Pair creation of bosons on a hexagon

The a are boson annihilation operators. Enclose the lowest eigenvalue E₀ of
  (a) H = 7a₁†a₁ + 7a₂†a₂ + 7a₃†a₃ + 7a₄†a₄ + 7a₅†a₅ + 7a₆†a₆ + (2a₁a₂ + 2a₁a₆ + 2a₂a₃ + 2a₃a₄ + 2a₄a₅ + 2a₅a₆ + h.c.)
  (b) H = 5a₁†a₁ + 5a₂†a₂ + 5a₃†a₃ + 5a₄†a₄ + 5a₅†a₅ + 5a₆†a₆ + (2a₁a₂ + 2a₁a₆ + 2a₂a₃ + 2a₃a₄ + 2a₄a₅ + 2a₅a₆ + h.c.)

Bounds are rounded outwards (lower ones down, upper ones up). Percentages come from the rounded numbers as printed.

(a) Write |A|² for A†A, and share each pair term between the squares of its two sites:
  |6a₁ + a₂† + a₆†|² = 2 + 36a₁†a₁ + a₂†a₂ + a₆†a₆ + (6a₁a₂ + 6a₁a₆ + a₆†a₂ + h.c.)
  |a₁† + 6a₂ + a₃†|² = 2 + a₁†a₁ + 36a₂†a₂ + a₃†a₃ + (6a₁a₂ + a₃†a₁ + 6a₂a₃ + h.c.)
  |a₂† + 6a₃ + a₄†|² = 2 + a₂†a₂ + 36a₃†a₃ + a₄†a₄ + (6a₂a₃ + a₄†a₂ + 6a₃a₄ + h.c.)
  |a₃† + 6a₄ + a₅†|² = 2 + a₃†a₃ + 36a₄†a₄ + a₅†a₅ + (6a₃a₄ + a₅†a₃ + 6a₄a₅ + h.c.)
  |a₄† + 6a₅ + a₆†|² = 2 + a₄†a₄ + 36a₅†a₅ + a₆†a₆ + (6a₄a₅ + a₆†a₄ + 6a₅a₆ + h.c.)
  |a₁† + a₅† + 6a₆|² = 2 + a₁†a₁ + a₅†a₅ + 36a₆†a₆ + (a₅†a₁ + 6a₁a₆ + 6a₅a₆ + h.c.)
Subtracting these from H with weights 1/6, 1/6, 1/6, 1/6, 1/6, 1/6 leaves R, where
  6R = −12 + 4a₁†a₁ + 4a₂†a₂ + 4a₃†a₃ + 4a₄†a₄ + 4a₅†a₅ + 4a₆†a₆ − (a₃†a₁ + a₅†a₁ + a₄†a₂ + a₆†a₂ + a₅†a₃ + a₆†a₄ + h.c.).
Its quadratic part is diagonally dominant, hence nonnegative, so E₀ ≥ −2.

For an upper bound, take (8 − a₁†a₂† − a₁†a₆† − a₂†a₃† − a₃†a₄† − a₄†a₅† − a₅†a₆†)|0⟩. With amplitudes v₀ and vᵢⱼ, pair couplings g and frequencies ω, the energy is 2v₀Σ gᵢⱼvᵢⱼ + Σ (ωᵢ + ωⱼ)vᵢⱼ² over the squared norm. So ⟨H⟩ = [16·(−12) + 14 + 14 + 14 + 14 + 14 + 14]/70 = −54/35 ≤ −1.5428.

Hence −2 ≤ E₀ ≤ −1.5428, a gap of 30% of the trial energy's depth below the vacuum (at 0). Numerically (uncertified) E₀ ≈ −1.8390, so the upper bound has 65% of the slack.

(b) Take
  |4a₁ + a₂† + a₆†|² = 2 + 16a₁†a₁ + a₂†a₂ + a₆†a₆ + (4a₁a₂ + 4a₁a₆ + a₆†a₂ + h.c.)
  |a₁† + 4a₂ + a₃†|² = 2 + a₁†a₁ + 16a₂†a₂ + a₃†a₃ + (4a₁a₂ + a₃†a₁ + 4a₂a₃ + h.c.)
  |a₂† + 4a₃ + a₄†|² = 2 + a₂†a₂ + 16a₃†a₃ + a₄†a₄ + (4a₂a₃ + a₄†a₂ + 4a₃a₄ + h.c.)
  |a₃† + 4a₄ + a₅†|² = 2 + a₃†a₃ + 16a₄†a₄ + a₅†a₅ + (4a₃a₄ + a₅†a₃ + 4a₄a₅ + h.c.)
  |a₄† + 4a₅ + a₆†|² = 2 + a₄†a₄ + 16a₅†a₅ + a₆†a₆ + (4a₄a₅ + a₆†a₄ + 4a₅a₆ + h.c.)
  |a₁† + a₅† + 4a₆|² = 2 + a₁†a₁ + a₅†a₅ + 16a₆†a₆ + (a₅†a₁ + 4a₁a₆ + 4a₅a₆ + h.c.)
Subtracting these from H with weights 1/4, 1/4, 1/4, 1/4, 1/4, 1/4 leaves R, where
  4R = −12 + 2a₁†a₁ + 2a₂†a₂ + 2a₃†a₃ + 2a₄†a₄ + 2a₅†a₅ + 2a₆†a₆ − (a₃†a₁ + a₅†a₁ + a₄†a₂ + a₆†a₂ + a₅†a₃ + a₆†a₄ + h.c.).
Its quadratic part is diagonally dominant, hence nonnegative, so E₀ ≥ −3.

For an upper bound, take (6 − a₁†a₂† − a₁†a₆† − a₂†a₃† − a₃†a₄† − a₄†a₅† − a₅†a₆†)|0⟩. So ⟨H⟩ = [12·(−12) + 10 + 10 + 10 + 10 + 10 + 10]/42 = −2.

Hence −3 ≤ E₀ ≤ −2, a gap of 50% of the trial energy's depth below the vacuum (at 0). Numerically E₀ ≈ −2.8348, so the upper bound has 83% of the slack.